Choosing N-representability conditions beyond P, Q and G: 8 electrons in 7 orbitals of morpholine with its C5–H14 bond stretched to 1.45 Å

Morpholine (C₄H₉NO, SMILES C1COCCN1, with its heavy atoms numbered from the left), with its C5–H14 bond stretched from 1.09 to 1.45 Å. Bond lengths in Å: C4–C5 1.53. We keep 8 electrons in 7 localized RHF/6-31G* orbitals, and freeze the other 40. Filled in the mean field: 1 = σ(C5–N), 2 = σ(C4–C5), 3 = sp(N), 4 = σ(C5–H14). Empty: 5 = σ*(C5–H14), 6 = σ*(C4–C5), 7 = σ*(C5–N).

H = Σ h_pq E_pq + ½ Σ (pq|rs)(E_pq E_rs − δ_qr E_ps), where E_pq = a_p†a_q + b_p†b_q, and a and b annihilate up and down electrons. Our bounds are for this finite model, defined by these rounded integrals, with h_pq = h_qp, (pq|rs) = (qp|rs) = (rs|pq) and all others zero. Repulsion integrals under 15 were replaced by their mean field. All energies are in millihartree.
h11 = −4099, h22 = −3477, h33 = −3199, h44 = −3050, h55 = −2658, h66 = −2541, h77 = −3101, h12 = −122, h13 = −93, h14 = −90, h15 = −48, h16 = 52, h17 = −23, h23 = 96, h24 = −100, h25 = −55, h26 = 399, h27 = −112, h34 = −22, h35 = 26, h36 = −9, h37 = 136, h45 = −488, h46 = 61, h47 = −101, h56 = −66, h57 = −15, h67 = −4
(11|11) = 759, (11|22) = 394, (11|33) = 521, (11|44) = 360, (11|55) = 392, (11|66) = 400, (11|77) = 674, (22|22) = 719, (22|33) = 253, (22|44) = 368, (22|55) = 397, (22|66) = 633, (22|77) = 423, (33|33) = 711, (33|44) = 251, (33|55) = 261, (33|66) = 261, (33|77) = 501, (44|44) = 576, (44|55) = 556, (44|66) = 367, (44|77) = 381, (55|55) = 581, (55|66) = 398, (55|77) = 418, (66|66) = 612, (66|77) = 430, (77|77) = 660
(13|13) = 37, (15|15) = 15, (17|17) = 167, (24|24) = 15, (25|25) = 20, (26|26) = 151, (27|27) = 20, (37|37) = 30, (45|45) = 160, (46|46) = 16, (47|47) = 17, (56|56) = 21, (57|57) = 24, (67|67) = 24
(11|12) = 17, (11|17) = −47, (11|23) = −19, (11|26) = −88, (11|27) = 34, (11|37) = −32, (11|45) = 103, (11|47) = 29, (11|56) = 27, (11|57) = 15, (11|67) = −16, (22|13) = −19, (22|16) = −26, (22|17) = 88, (22|36) = 27, (22|37) = −21, (22|45) = 107, (22|46) = −31, (22|57) = −26, (33|13) = 37, (33|17) = −136, (33|26) = −36, (33|27) = 22, (33|35) = −26, (33|36) = −46, (33|45) = 41, (33|47) = 21, (33|56) = 16, (33|57) = 16, (44|14) = 17, (44|15) = 24, (44|17) = 71, (44|24) = 24, (44|25) = 27, (44|26) = −75, (44|37) = −15, (44|67) = 21, (55|15) = 19, (55|17) = 85, (55|24) = 18, (55|25) = 20, (55|26) = −93, (55|37) = −18, (55|67) = 18, (66|16) = −19, (66|17) = 88, (66|36) = 26, (66|37) = −21, (66|45) = 110, (66|46) = −22, (66|57) = −19, (77|17) = −20, (77|26) = −102, (77|27) = 23, (77|37) = −25, (77|45) = 116, (77|47) = 20, (77|56) = 23
(13|37) = −25, (15|57) = 16, (16|67) = 16, (17|26) = −37, (17|36) = 23, (17|45) = 40, (24|25) = 16, (25|56) = −17, (26|45) = −43, (27|67) = −19, (46|56) = 16, (47|57) = 18

How cheaply can we bound the energy E of the lowest singlet to within 0.3? The variational 2-RDM (two-electron reduced density matrix) lower bound, or bootstrap, is a semidefinite program. Its unknowns are the one- and two-body moments (expectation values), and it minimizes ⟨H⟩ under conditions that the true state meets. The moments that it finds, the minimizer, need not be those of any state. They can be taken real, and averaged over spin rotations. We start with the sum rules ⟨N⟩ = 8, ⟨E_pq N⟩ = 8⟨E_pq⟩ and ⟨S²⟩ = 0, and with ⟨O†O⟩ ≥ 0 for every O that removes two electrons (the P condition), adds two (Q) or moves one (G). At each step we try further conditions, going on to larger ones, up to a limit, if none gains much. We shortlist them by their results, and from that list keep the cheapest that meets the target, or else the cheapest that gains at least nine tenths as much as the best.

For orbital 1, say, α1 = a1†a1, β1 = b1†b1, α1′ = 1 − α1, n1 = E11, m1 = 2 − n1, S1 is its spin, and z1, s1 and d1 project on zero, single and double occupation. A configuration lists the number of electrons in each orbital. The upper bound comes from a truncated configuration-interaction (CI) trial state, here multireference CISD (up to two electrons moved from 2222000, 2220200 or 0222002), at −16460.532. Its main configurations, with their weights rounded down, are 2222000 96.1%, 2220200 2.0%, 0222002 0.66%, 2022020 0.62%, 2121110 0.13%, 1221101 0.09%. We build several such states with the help of full CI, which is affordable here, and pick one with a small error. Full CI also guides the search, by showing how much is left to gain. Numbers are computed in floating point unless they are called proved. Proved bounds are rounded outwards. Unproved energies and gains can be off by 1 in their last digit, as we round them so that they add up. Working uses the printed numbers, an expectation value given without working uses the unrounded moments, and a 0 may be a small number rounded.

Step 1. P, Q and G give −16463.121, which leaves a gap of 2.589. We show a few of the moments, rounded, in units of 10⁻⁴. We mostly pick ones that differ a lot from the trial state's, or that a test below depends on.
moment | meaning | trial state | minimizer
m1m4 | holes in σ(C5–N) times holes in σ(C5–H14) | 20 | 79
m2m4 | holes in σ(C4–C5) times holes in σ(C5–H14) | 22 | 111
m2n7 | holes in σ(C4–C5) times electrons in σ*(C5–N) | 13 | 102
n5n6 | electrons in σ*(C5–H14) times electrons in σ*(C4–C5) | 21 | 116
E41² | a pair from σ(C5–N) to σ(C5–H14) | 30 | 105
E42² | a pair from σ(C4–C5) to σ(C5–H14) | 35 | 114
E51E74 | electrons from σ(C5–N) to σ*(C5–H14) and from σ(C5–H14) to σ*(C5–N) | 321 | 450
Against the trial state, the minimizer changes the terms of H that move no electrons by +4.09. Among the others, it saves most on moving two electrons from σ(C5–N) and σ(C5–H14) to σ*(C5–H14) and σ*(C5–N) (−0.71), then two electrons from σ(C5–N) and sp(N) to σ*(C4–C5) and σ*(C5–N) (−0.68), then two electrons from σ(C4–C5) and σ(C5–H14) to σ*(C5–H14) and σ*(C4–C5) (−0.59).
With K = n5 + n6 + n7 electrons excited, ⟨K(K − 1)⟩/⟨K⟩ would be 1 for double excitations alone. It is 1.04 in the trial state and 1.64 in the minimizer, whose excitations come in larger bunches.

Erdahl's T2 condition is ⟨O†O + OO†⟩ ≥ 0 for any sum O of products of a creator followed by two annihilators. The three-body terms cancel. The negative eigenvalues of the whole T2 matrix, over spin orbitals, add up to −4157 in those units, with most weight on products of the orbitals 2†45 (3%), 4†17 (3%), 4†26 (3%) and 5†26 (3%).

To find the numbered tests, we scan thousands of simple inequalities at the minimizer, and pick a few that it breaks, favouring short ones with a large estimated gain. For contrast, we sometimes add one that it meets.

(1) This tests the amplitude for moving a pair from σ(C4–C5) to σ(C5–H14) with the T2 operators u = b2†a4a5 and v = b4†a2a5, writing (u,v) for ⟨u†v + vu†⟩.
(u,u) = ⟨β2′α4α5 + β2α4′α5′⟩ = ⟨½ m4 − ¼ m2m4 + ¼ m2n5 − ¼ m4n5 + ⅓ S2·S4 + ⅓ S2·S5 + ⅓ S4·S5⟩ = ½(470) − ¼(111) + ¼(116) − ¼(919) + ⅓(5) + ⅓(−6) + ⅓(−14) = 1.5
(v,v) = ⟨α2β4′α5 + α2′β4α5′⟩ = ⟨½ m2 − ¼ m2m4 − ¼ m2n5 + ¼ m4n5 + ⅓ S2·S4 + ⅓ S2·S5 + ⅓ S4·S5⟩ = ½(168) − ¼(111) − ¼(116) + ¼(919) + ⅓(5) + ⅓(−6) + ⅓(−14) = 252
(u,v) = ⟨−a4†b4†b2a2⟩ = ⟨−½ E42²⟩ = −½(114) = −57
For O = 5u + v, (O,O) = 25(1.5) + 252 + 10(−57) = −280.5, which is impossible. The trial state gives 148.

(2) This tests the amplitude for moving a pair from σ(C5–N) to σ(C5–H14) with the T2 operators u = E41a7, v = E51a7 and w = E14a7.
(u,u) = ⟨m1 − ½ m1m4 − ½ m1n7 + ½ m4n7 − 2 S1·S4⟩ = 181 − ½(79) − ½(334) + ½(79) − 2(4) = 6
(v,v) = ⟨n7 + ½ m1n5 − ½ m1n7 − ½ n5n7 − 2 S1·S5⟩ = 191 + ½(90) − ½(334) − ½(85) − 2(−5) = 36.5
(w,w) = ⟨m4 − ½ m1m4 + ½ m1n7 − ½ m4n7 − 2 S1·S4⟩ = 470 − ½(79) + ½(334) − ½(79) − 2(4) = 550
(u,v) = ⟨−½ E54n7 + E51E14⟩ = −½(−7) + 27 = 30.5
(u,w) = ⟨E41²⟩ = 105
(v,w) = ⟨E41E51⟩ = 1
For O = 5u − 2v − w, (O,O) = 25(6) + 4(36.5) + 550 − 20(30.5) − 10(105) + 4(1) = −810, which is impossible. The trial state gives 813. Mixing in 810/1623 ≈ 50% of the trial state would repair it, so alone it can close at most that much of the gap.

Braces limit O to some orbitals. Three sets in braces give the orbitals for each of O's three factors. Doublet or quartet limits O to that spin. We can ask that a few orbitals have a positive reduced density matrix, with only the electron numbers and spins that the other orbitals can complete. Its higher moments are new unknowns, shared with any other condition on those orbitals.
A condition's cost is its number of Lagrange multipliers: one for an equation or inequality, and r(r + 1)/2 for each spin block with r rows, which makes 3724 for P, Q and G. Its least eigenvalue is that of its matrix at the current minimizer, in the moments' units, with a row for each distinct product of operators. Its gain is the rise in the bound when we add it and solve again. A density matrix has a row for each allowed state. Higher moments are chosen to make the least eigenvalue as large as possible, even where kept conditions share them.
To search for good orbitals for a type of condition, we estimate the gains of many choices, solve with up to three of the most promising, and list the best. Other candidates may just take the orbitals of a numbered test. In all we solve with 11 conditions, and list 7.
condition | cost | least eigenvalue | gain
(2) alone | 1 | – | 0.039
(2) with any coefficients | 6 | −27 | 0.043
T2 on {1,7} | 39 | −0.64 | 0.004
density matrix of {2,4,5} | 105 | −1.7 | 0.345
density matrix of {2,4,6} | 105 | −1.3 | 0.407
quartet T2 on {2,4,5}†{2,5,6}{4,5,6} | 171 | −19 | 0.394
density matrices of {2,4,5}, {2,4,6} and {4,5,7} | 315 | −1.8 | 0.710
We keep the density matrices of {2,4,5}, {2,4,6} and {4,5,7}, and the gap falls to 1.879.

Step 2.
moment | meaning | trial state | minimizer
m1m4 | holes in σ(C5–N) times holes in σ(C5–H14) | 20 | 66
m1n7 | holes in σ(C5–N) times electrons in σ*(C5–N) | 300 | 327
m2n7 | holes in σ(C4–C5) times electrons in σ*(C5–N) | 13 | 93
n6n7 | electrons in σ*(C4–C5) times electrons in σ*(C5–N) | 14 | 100
E71E63 | electrons from σ(C5–N) to σ*(C5–N) and from sp(N) to σ*(C4–C5) | −438 | −584
⟨K(K − 1)⟩/⟨K⟩ is 1.43, against 1.04 in the trial state.

T1 is like T2, but for products of three annihilators. The negative eigenvalues of T1 add up to −578, led by 126 (8%), 246 (7%), 157 (7%) and 457 (6%). Those of T2 add up to −2618, led by 6†17 (3%), 7†26 (3%), 4†17 (3%) and 1†26 (3%).

T2′ extends T2 by letting each of its two squares add its own single annihilators, on any of the same orbitals, to O.
(3) This tests the amplitude for moving a pair from σ(C5–N) to σ(C5–H14) with the T2′ operators u = a4†a1a7, v = b1†b4a7 and w = β4′a7.
(u,u) = ⟨α1α4′α7 + α1′α4α7′⟩ = ⟨½ m1 − ¼ m1m4 − ¼ m1n7 + ¼ m4n7 − ⅓ S1·S4 + ⅓ S1·S7 − ⅓ S4·S7⟩ = ½(179) − ¼(66) − ¼(327) + ¼(62) − ⅓(−3) + ⅓(−18) − ⅓(1) ≈ 1.4
(v,v) = ⟨β1′β4α7 + β1β4′α7′⟩ = ⟨½ m4 − ¼ m1m4 + ¼ m1n7 − ¼ m4n7 − ⅓ S1·S4 + ⅓ S1·S7 − ⅓ S4·S7⟩ = ½(467) − ¼(66) + ¼(327) − ¼(62) − ⅓(−3) + ⅓(−18) − ⅓(1) ≈ 278
(w,w) = ⟨β4′α7 + β4′α7′⟩ = ⟨½ m4⟩ = ½(467) = 233.5
(u,v) = ⟨a4†b4†b1a1⟩ = ⟨½ E41²⟩ = ½(71) = 35.5
(u,w) = ⟨a4†a1β4′⟩ = ⟨½ m4E41⟩ = ½(30) = 15
(v,w) = ⟨b4†b1α7⟩ = ⟨⅓ E41n7 + ⅙ E71E47⟩ = ⅓(19) + ⅙(−11) = 4.5
For O = 16u − 2v − w, (O,O) = 256(1.4) + 4(278) + 233.5 − 64(35.5) − 32(15) + 4(4.5) ≈ −1030, which is impossible. The trial state gives 588. So alone it can close at most 1030/1618 ≈ 64% of the gap.

We solve with 20 conditions, and list 11.
condition | cost | least eigenvalue | gain
(3) alone | 1 | – | 0.028
(3) with any coefficients | 6 | −3.9 | 0.028
T2 on {1,7} | 39 | −0.34 | 0.002
density matrix of {2,4,6} | 105 | 0 | 0.000
density matrix of {1,4,7} | 105 | −0.80 | 0.141
density matrices of all pairs | 315 | −0.09 | 0.002
density matrices of {1,2,6}, {1,4,5}, {1,4,7} and {2,6,7} | 420 | −0.98 | 0.332
quartet T2 on {2,3,5,6,7}†{1,6,7}{2,6,7} | 465 | −12 | 0.211
T1 on {1,2,5,6,7} | 875 | −17 | 0.317
density matrix of {1,2,3,6} | 902 | −0.43 | 0.307
quartet T2 on {1,2,5,6,7}†{1,4,6,7}{2,4,6,7} | 1275 | −15 | 0.311
The last addition has cut the gain of the density matrix of {2,4,6} from 0.407 to 0.000. We keep the density matrices of {1,2,6}, {1,4,5}, {1,4,7} and {2,6,7}, and the gap falls to 1.547.

Step 3.
moment | meaning | trial state | minimizer
d7 | σ*(C5–N) doubly occupied | 75 | 80
m2n7 | holes in σ(C4–C5) times electrons in σ*(C5–N) | 13 | 56
n6n7 | electrons in σ*(C4–C5) times electrons in σ*(C5–N) | 14 | 57
E51E74 | electrons from σ(C5–N) to σ*(C5–H14) and from σ(C5–H14) to σ*(C5–N) | 321 | 408
E71E63 | electrons from σ(C5–N) to σ*(C5–N) and from sp(N) to σ*(C4–C5) | −438 | −574
⟨K(K − 1)⟩/⟨K⟩ is 1.27, against 1.04 in the trial state.

The negative eigenvalues of T1 add up to −374, led by 256 (9%), 126 (8%), 267 (7%) and 246 (6%). Those of T2 add up to −1631, led by 2†36 (3%), 5†26 (3%), 7†26 (3%) and 6†17 (3%).

(4) This tests the amplitude for moving an electron from σ*(C5–H14) to σ*(C5–N) with the T2 operators u = b7†a1a7, v = b5†a1a7 and w = b6†a1a7.
(u,u) = ⟨α1α7β7′ + α1′α7′β7⟩ = ⟨½ n7 − d7 + ⅔ S1·S7⟩ = 0
(v,v) = ⟨α1β5′α7 + α1′β5α7′⟩ = ⟨½ n7 + ¼ m1n5 − ¼ m1n7 − ¼ n5n7 + ⅓ S1·S5 + ⅓ S1·S7 + ⅓ S5·S7⟩ = 7
(w,w) = ⟨α1β6′α7 + α1′β6α7′⟩ = ⟨½ n7 + ¼ m1n6 − ¼ m1n7 − ¼ n6n7 + ⅓ S1·S6 + ⅓ S1·S7 + ⅓ S6·S7⟩ = 3
(u,v) = ⟨b7†b5α1′ − b7†b5α7⟩ = ⟨−½ E75n7 + ⅓ E75m1 − ⅙ E71E15⟩ = 4
(u,w) = ⟨b7†b6α1′ − b7†b6α7⟩ = ⟨−½ E76n7 + ⅓ E76m1 − ⅙ E71E16⟩ = −3
(v,w) = ⟨b6†b5α1′ − b6†b5α7⟩ = ⟨⅓ E65m1 − ⅓ E65n7 − ⅙ E61E15 − ⅙ E75E67⟩ = 6
For O = 3u − 2v + 2w, (O,O) = 9(0) + 4(7) + 4(3) − 12(4) + 12(−3) − 8(6) = −92, which is impossible. The trial state gives 50.

Three-positivity is ⟨O†O⟩ ≥ 0 for every O with terms of degree one and three, with the three-body moments as new unknowns.
We solve with 22 conditions, and list 11.
condition | cost | least eigenvalue | gain
(4) with any coefficients | 6 | −5.4 | 0.040
density matrices of all pairs | 315 | 0.07 | 0.000
density matrices of {1,2,7}, {1,5,7}, {1,6,7} and {2,3,6} | 420 | −0.35 | 0.123
T2 on {2,3,6} | 423 | −3.1 | 0.036
density matrix of {1,5,6,7} | 902 | −0.24 | 0.130
density matrix of {1,3,6,7} | 902 | −0.20 | 0.189
three-positivity on {2,3,6} | 1094 | −1.9 | 0.040
quartet T2 on {1,2,4,5,7}†{1,3,6,7}{2,3,6,7} | 1275 | −7.6 | 0.146
T1 on {1,2,4,5,6,7} | 2695 | −14 | 0.384
T2′ on {1,2,6,7} | 2928 | −13 | 0.071
quartet T2 on {1,2,4,5,6,7}†{1,3,5,6,7}{2,3,5,6,7} | 4095 | −12 | 0.417
We keep T1 on {1,2,4,5,6,7}, and the gap falls to 1.163.

Step 4.
moment | meaning | trial state | minimizer
m2m3 | holes in σ(C4–C5) times holes in sp(N) | 0 | 25
m2n7 | holes in σ(C4–C5) times electrons in σ*(C5–N) | 13 | 51
m3n6 | holes in sp(N) times electrons in σ*(C4–C5) | 7 | 31
n6n7 | electrons in σ*(C4–C5) times electrons in σ*(C5–N) | 14 | 56
E71E63 | electrons from σ(C5–N) to σ*(C5–N) and from sp(N) to σ*(C4–C5) | −438 | −575
Against the trial state, the minimizer changes the terms of H that move no electrons by +2.46. Among the others, it saves most on moving two electrons from σ(C5–N) and sp(N) to σ*(C4–C5) and σ*(C5–N) (−0.63), then two electrons from σ(C5–N) and σ(C5–H14) to σ*(C5–H14) and σ*(C5–N) (−0.47), then two electrons from σ(C4–C5) and σ(C5–H14) to σ*(C5–H14) and σ*(C4–C5) (−0.42).
⟨K(K − 1)⟩/⟨K⟩ is 1.24, against 1.04 in the trial state.

The negative eigenvalues of T1 add up to −128, led by 366 (9%), 126 (8%), 127 (7%) and 357 (6%). Those of T2 add up to −871, led by 2†36 (7%), 2†26 (3%), 6†17 (2%) and 1†35 (2%).

(5) This tests the amplitude for moving a pair from σ(C4–C5) to σ*(C4–C5) with the T2 operators u = b2†a3a6, v = b2†a2a6, w = b3†a2a6 and x = b6†a2a3.
(u,u) = ⟨β2′α3α6 + β2α3′α6′⟩ = ⟨½ m3 − ¼ m2m3 + ¼ m2n6 − ¼ m3n6 + ⅓ S2·S3 + ⅓ S2·S6 + ⅓ S3·S6⟩ = 64
(v,v) = ⟨α2β2′α6 + α2′β2α6′⟩ = ⟨½ m2 − z2 + ⅔ S2·S6⟩ = 1
(w,w) = ⟨α2β3′α6 + α2′β3α6′⟩ = ⟨½ m2 − ¼ m2m3 − ¼ m2n6 + ¼ m3n6 + ⅓ S2·S3 + ⅓ S2·S6 + ⅓ S3·S6⟩ = 3
(x,x) = ⟨α2α3β6′ + α2′α3′β6⟩ = ⟨1 − ½ m2 − ½ m3 − ½ n6 + ¼ m2m3 + ¼ m2n6 + ¼ m3n6 + ⅓ S2·S3 + ⅓ S2·S6 + ⅓ S3·S6⟩ = 9908
(u,v) = ⟨−a3†a2 + a3†a2β2′ + a3†a2α6⟩ = ⟨−½ E32 + ½ E32m2 + ⅙ E32n6 − ⅙ E62E36⟩ = −2
(u,w) = ⟨−a3†b3†b2a2⟩ = ⟨−½ E32²⟩ = 2
(u,x) = ⟨a6†b6†b2a2⟩ = ⟨½ E62²⟩ = −808
(v,w) = ⟨b3†b2α2′ − b3†b2α6⟩ = ⟨½ E32m2 − ⅓ E32n6 − ⅙ E62E36⟩ = 0
(v,x) = ⟨−a6†b6†b2a3⟩ = ⟨−½ E62E63⟩ = 53
(w,x) = ⟨−a6†b6†b3a3⟩ = ⟨−½ E63²⟩ = −43
For O = 12u − 6v + 4w + x, (O,O) = 144(64) + 36(1) + 16(3) + 9908 − 144(−2) + 96(2) + 24(−808) − 48(0) − 12(53) + 8(−43) = −684, which is impossible. The trial state gives 430. So alone it can close at most 684/1114 ≈ 61% of the gap.

We solve with 12 conditions, and list 7.
condition | cost | least eigenvalue | gain
(5) alone | 1 | – | 0.032
T2 on {2,3,6} | 423 | −3.7 | 0.045
density matrix of {1,3,6,7} | 902 | −0.20 | 0.234
quartet T2 on {2,3,6}†{1,3,4,6,7}{2,3,4,6,7} | 1035 | −6.9 | 0.198
quartet T2 on {1,2,4,5,6,7}†{1,3,5,6,7}{2,3,5,6,7} | 4095 | −7.2 | 0.252
all of T1 | 6958 | −7.9 | 0.399
T2′ on {1,2,3,6,7}†{1,2,3,6}{2,3,6,7} | 9150 | −14 | 0.327
The last addition has raised the gain of the density matrix of {1,3,6,7} from 0.189 to 0.234. We keep all of T1, and the gap falls to 0.764.

Step 5.
moment | meaning | trial state | minimizer
m1m2 | holes in σ(C5–N) times holes in σ(C4–C5) | 10 | 37
m2n7 | holes in σ(C4–C5) times electrons in σ*(C5–N) | 13 | 41
n6n7 | electrons in σ*(C4–C5) times electrons in σ*(C5–N) | 14 | 41
E62E54 | electrons from σ(C4–C5) to σ*(C4–C5) and from σ(C5–H14) to σ*(C5–H14) | 731 | 775
E71E54 | electrons from σ(C5–N) to σ*(C5–N) and from σ(C5–H14) to σ*(C5–H14) | −631 | −693

The negative eigenvalues of T2 add up to −225, led by 4†45 (5%), 2†26 (4%), 6†26 (4%) and 5†45 (4%).

(6) An odd number of electrons in sp(N), σ(C5–H14) and σ*(C5–H14) leaves a net spin. With Y = m3 − m4 + n5 − 1 and T = S3 + S4 + S5, Y + 2Tz is odd, so its square is at least 1, and averaging over rotations gives 3Y² + 4T² ≥ 3.
⟨Y²⟩ = ⟨1 − m3 + 3 m4 − n5 + 2 z3 + 2 z4 + 2 d5 − 2 m3m4 + 2 m3n5 − 2 m4n5⟩ = 10000 − 19 + 3(462) − 470 + 2(4) + 2(217) + 2(222) − 2(6) + 2(9) − 2(896) = 9997
⟨T²⟩ = ⟨¾ s3 + ¾ s4 + ¾ s5 + 2 S3·S4 + 2 S3·S5 + 2 S4·S5⟩ = ¾(10) + ¾(29) + ¾(27) + 2(−2) + 2(−1) + 2(−19) = 5.5
⟨3Y² + 4T² − 3⟩ = 3(9997) + 4(5.5) − 30000 = 13, so it holds. The trial state gives 25.8.

We solve with 12 conditions, and list 9.
condition | cost | least eigenvalue | gain
(6) for every choice of orbitals | 105 | – | 0.000
density matrix of {2,3,6,7} | 902 | −0.03 | 0.066
three-positivity on {2,3,6} | 1094 | −0.22 | 0.011
density matrices of {1,2,3,6} and {2,3,6,7} | 1804 | −0.03 | 0.077
T2′ on {1,2,3,6,7}†{1,2,3,6}{2,3,6,7} | 9150 | −3.8 | 0.103
T2′ on {1,2,3,6,7} | 10455 | −4.1 | 0.116
three-positivity on {1,2,3,6,7} | 21330 | −6.7 | 0.199
T2 on {1,2,3,4,5,6,7}†{2,5,6}{1,3,4,6,7} | 25557 | −3.2 | 0.135
all of T2′ | 74781 | −10 | 0.609
We keep all of T2′, and the gap falls to 0.155.

These five additions cost 85169, and meet the target. Leaving out each addition in turn would lose 0.000, 0.000, 0.000, 0.001 and 0.609. So all of T1, the costliest that the target can spare, could now be dropped, which would save 6958 and leave a gap of 0.156. For comparison, P, Q and G would leave 0.774 with all of T1 at a cost of 6958, or 0.156 with all of T2′ at a cost of 74781.

For the conditions that we kept, the Lagrange multipliers write H as a constant plus terms with nonnegative expectation values (a sum-of-squares certificate, too long to print). Rounding them and the trial state, checking in exact arithmetic and rounding the result outwards proves −16460.688 ≤ E ≤ −16460.531.
Evaluating the certificate in the trial state shows where the remaining gap is, rounded so as to add up: 0.002 in P, 0.005 in Q, 0.025 in G, 0.003 in all of T1 and 0.120 in all of T2′. The other conditions have under 0.001 each. Full CI gives −16460.635, so 0.103 of the gap is the trial state's own error.